The spin of four strongly repelling electrons on a seven-site cluster with 10 bonds

The seven sites have one orbital each, and the 10 bonds are 1–2–3–4–5, 6–7, 1–4, 2–5, 2–6, 2–7 and 4–6. The Hamiltonian is H = −t Σ hᵢⱼ + U Σ nᵢ↑nᵢ↓, where hᵢⱼ = Σσ (c†ᵢσ cⱼσ + h.c.) hops along a bond. Here t = 1, so energies are in units of t.

This finite Hubbard model holds four electrons, and E(S) is its lowest energy with total spin S. Which spin does the ground state have at large U, and from which U on can that be proved?

Each U that suffices for the proof is rounded up, as are bounds marked ≤. Ratios come from the printed numbers.

The one-electron levels are −3.09905, −0.94370, 0 (three times), 1.20488 and 2.83788. The fully polarized state fills the lowest four, for an energy of −4.0428 at any U. Let T be the hopping, P project on states with no doubly occupied site, and Q = 1 − P. At U = ∞ only PTP is left.

S | multiplets in P | in Q | lowest of T | lowest of PTP
0 | 70 | 126 | −8.0855 | −4.89247
1 | 105 | 105 | −7.1418 | −4.87544
2 | 35 | 0 | −4.0428 | −4.04276

The singlet wins at U = ∞, and since that state feels no repulsion, its energy E* ≈ −4.89247 is an upper bound at every U. For another spin, let γ be the height of PTP above E*, and κ the depth of T below E*, so that Q(H − E*)Q ≥ U − κ. With B = QTP, the Schur complement shows that this spin lies above E* once U > κ + ‖B(PTP − E*)⁻¹B†‖, and more crudely once U > κ + ‖B‖²/γ. For S = 1 the crude value is about 2.2493 + 16.03/0.01703. Keeping all of QHQ gives the exact U at which the spin passes E*. Each value is rounded up and verified (0.02 s in all), and covers every larger U. S = 2 has no states in Q, and stays above E*.

S | κ | γ | ‖B‖² | U that suffices: crude | with the resolvent | with all of QHQ
1 | 2.2493 | 0.01703 | 16.03 | 944 | 477 | 472

So the ground state is a singlet for every U ≥ 472. The crude test asks for 2.0 times that, and the resolvent for 1.01 times. The singlet's own energy is lower at finite U, and an upper bound found at one U holds for all smaller U. Using it in place of E* extends the proof a step at a time.

from U | E(0) ≤ | first other spin to reach it | proved down to U
472 | −4.9084 | 1 | 243
243 | −4.9234 | 1 | 167
167 | −4.9373 | 1 | 129
129 | −4.9503 | 1 | 107
107 | −4.9619 | 1 | 91.8
91.8 | −4.9732 | 1 | 81
81 | −4.9837 | 1 | 73
73 | −4.9934 | 1 | 66.9

Together these prove S = 0 for all U ≥ 66.9, where we stop. Uncertified values of E(S) − E*, for the spins that depend on U, are:

U | S = 0 | S = 1
10 | −0.697 | −0.655
20 | −0.340 | −0.355
50 | −0.145 | −0.139
100 | −0.074 | −0.062
200 | −0.038 | −0.023
500 | −0.015 | 0.001
1000 | −0.008 | 0.009

Other electron numbers N < 7 go the same way.

N | E* | other S | κ | γ | ‖B‖² | U with the resolvent | with all of QHQ
2 | −5.0632 (S = 0) | 1 | −1.0205 | 1.0205 | 0.00 | 0 | 0
3 | −5.3205 (S = 1/2) | 3/2 | −1.2778 | 1.2778 | 0.00 | 0 | 0
5 | −4.2437 (S = 3/2) | 1/2 | 3.8418 | 0.0131 | 20.68 | 877 | 871
5 | the same | 5/2 | −0.2010 | 0.2010 | 0.00 | 0 | 0
6 | −3.0440 (S = 2) | 0 | 5.0415 | 0.3340 | 22.50 | 50.5 | 44.1
6 | the same | 1 | 5.0415 | 0.1405 | 21.63 | 91 | 84.8
6 | the same | 3 | −0.2061 | 0.2061 | 0.00 | 0 | 0